Ground-state conditions on ⟨Z⟩ for the mixed-field Ising antiferromagnet on the doubled CdSO₄ net, J = (1, 1, 1), g = 1.2, h = 6

Spins 1/2 with Pauli matrices X, Y, Z sit on the infinite doubled CdSO₄ net (two copies, or layers, joined site by site). Its 3D cell has four sites (A1 to A4), and A1(1,0,0) is A1 shifted by (1,0,0) cells. Each cell's ten bonds form three symmetry classes:
class 1, J₁ = 1: A1–A1(1,0,0), A2–A2(0,1,0), A3–A3(0,1,0), A4–A4(1,0,0) (in a layer, making chains)
class 2, J₂ = 1: A1–A2, A1–A2(0,0,1), A3–A4, A3–A4(0,0,−1) (in a layer, making chains)
class 3, J₃ = 1: A1–A4, A2–A3 (rungs, making dimers)
H = Σ J ZᵢZⱼ − h Σ Xᵢ − g Σ Zᵢ counts each bond once, with g = 1.2 and h = 6. Bound m, the mean of ⟨Z⟩ over the sites, from both sides, for every periodic state that has the least energy per site, e.

Bounds and ranges are rounded outwards (lower ends down, upper ends up). Widths and percentages come from the printed numbers.

Let z₁, z₂, z₃ be the means of ⟨ZZ⟩ over each class, x that of ⟨X⟩ over the sites and m that of ⟨Z⟩ over the sites. Then e = z₁ + z₂ + 0.5 z₃ − 6x − 1.2 m. A ground state is stationary, ⟨[H, O]⟩ = 0 for any local O. It is also stable, ⟨P†[H, P]⟩ ≥ 0, as no local operator P can lower its energy (Bratteli–Kishimoto–Robinson). Both conditions are linear in the state, so they survive averaging over symmetries.

Call A1 site 0 and its neighbours A1(1,0,0), A1(−1,0,0), A2, A2(0,0,1), A4 sites 1 to 5. Then
  [H, Z₀]/2i = 6Y₀
  [H, Y₀]/2i = 1.2 X₀ − 6Z₀ − X₀Z₁ − X₀Z₂ − X₀Z₃ − X₀Z₄ − X₀Z₅
For P = aZ₀ + ibY₀, stability reads a²(6x) + 2ab(6) + b²(1.2 m + 6x − 2z₁ − 2z₂ − z₃) ≥ 0 for all real a and b. In particular a = ±b gives 12x + 1.2 m − 2z₁ − 2z₂ − z₃ + 12 ≥ 0 and 12x + 1.2 m − 2z₁ − 2z₂ − z₃ − 12 ≥ 0.
Stationarity of Y₀Z₁, with equivalent strings merged, is
  −x + 1.2 ⟨X₀Z₁⟩ + 6⟨Y₀Y₁⟩ − 6z₁ − ⟨X₀Z₁Z₂⟩ − 2⟨X₀Z₁Z₃⟩ − ⟨X₀Z₁Z₅⟩ = 0.

Any state bounds e from above. These repeat a unit along the given cell vectors, perhaps with commuting or disjoint gates on top, so that interval arithmetic can evaluate them on the infinite lattice.
optimized unit | repeated by | e ≤
four unentangled spins | (1,0,0) (0,1,0) (0,0,1) | −6.0653
four spins with 10 commuting gates exp(−iθSᶻSᶻ), one a bond, in local axes | (1,0,0) (0,1,0) (0,0,1) | −6.1642
one 16-site cluster | (2,0,0) (1,0,−1) (0,2,0) | −6.1270
one 16-site cluster joined by four 4-site gates | (2,−1,0) (1,0,1) (0,2,0) | −6.1570

The matrix ⟨P†Q⟩ over any list of operators is positive semidefinite in every state. A ground state averaged over symmetries keeps its energy, so entries can be equated under translations and 32 point operations, and many vanish or coincide by spin symmetries and time reversal. Optimizing over the remaining entries, or moments, is a semidefinite program, whose dual certificate is verified in interval arithmetic. The list is centred on A1, with 1 included, and reach is the sum of an operator's sites' distances from the centre, in bonds. This positivity uses X, Y, Z to reach 2 (66); H's own bond strings to reach 5 (85); other Pauli strings on bonds to reach 1 (40). Stability uses X, Y, Z to reach 1 (18); bond strings to reach 1 (45). The equations come from those short products O of two listed operators whose commutator needs no new moment. Each row minimizes and maximizes m, and also e where no trial energy is assumed.
row | constraints | moments | equations | m | width, of the possible 2 | e | seconds for m
1 | positivity, and e at most the unentangled state's | 1148 | 0 | −0.033 to 0.238 | 14% | ≥ −6.1720 | 3
2 | positivity, and e at most the best trial state's | 1148 | 0 | 0.065 to 0.139 | 3.7% | ≥ −6.1720 | 3
3 | positivity and stationarity, with no trial state | 1148 | 44 | −0.518 to 0.243 | 38% | −6.1718 to 6.4756 | 2
4 | row 3, and stability for P on one site | 1148 | 44 | 0.096 to 0.108 | 0.60% | −6.1718 to −6.0672 | 3
5 | row 3, and stability for sums of one-site operators | 1148 | 44 | 0.101 to 0.104 | 0.15% | −6.1718 to −6.1581 | 3
6 | row 5, with bond strings in those sums | 1457 | 91 | 0.102 to 0.104 | 0.10% | −6.1718 to −6.1656 | 6
7 | row 6 without stationarity | 1457 | 0 | 0.101 to 0.105 | 0.20% | −6.1720 to −6.1651 | 7
8 | row 6, and e at most the best trial state's | 1457 | 91 | 0.102 to 0.104 | 0.10% | ≥ −6.1718 | 5
9 | row 8 with longer lists | 3124 | 361 | 0.102 to 0.104 | 0.10% | ≥ −6.1706 | 36

Row 9 takes X, Y, Z to reach 2 (66) for stability. The trial energy alone (row 2) leaves a window of 0.074, stability and stationarity alone (row 6) leave 0.002, and together (row 8) they leave 0.002. With no wavefunction at all, the conditions prove e ≤ −6.1656, which beats every trial state here.

The rows' certificates aren't printed. Row 9 gives the best lower bound on e, and row 6 the best upper one. So −6.1706 ≤ e ≤ −6.1656, which is 0.1003 to 0.1053 below the unentangled state's −6.0653. Diagonalizing 16 sites with periods (1,1,0) (1,−1,1) (1,−1,−1) gives an uncertified −6.1772, which the lower bound rules out for the infinite lattice.
The result is 0.102 ≤ m ≤ 0.104, from row 6. The unentangled state has 0.109, which is ruled out, and the best trial state has 0.104. Row 8 also bounds other symmetry-averaged means:
mean | proved range
z₁ | −0.085 to −0.068
z₂ | −0.085 to −0.068
z₃ | −0.087 to −0.072
ZZ on A1–A2(1,0,0) (2 steps apart) | 0.010 to 0.043
ZZ on A1–A3 (2 steps apart) | 0.021 to 0.050
ZZ on A1–A1(0,1,0) (3 steps apart) | −0.046 to 0.052

At other fields, row 6 needs no trial state to give:
h | m | e | width of e's range, relative to its lower end
2 | 0.030 to 0.158 | −2.9331 to −2.3198 | 21%
4 | 0.100 to 0.123 | −4.2732 to −4.2210 | 1.2%
8 | 0.089 to 0.090 | −8.1336 to −8.1316 | 0.025%
10 | 0.078 to 0.079 | −10.1103 to −10.1095 | 0.0079%
14 | 0.062 to 0.063 | −14.0824 to −14.0820 | 0.0028%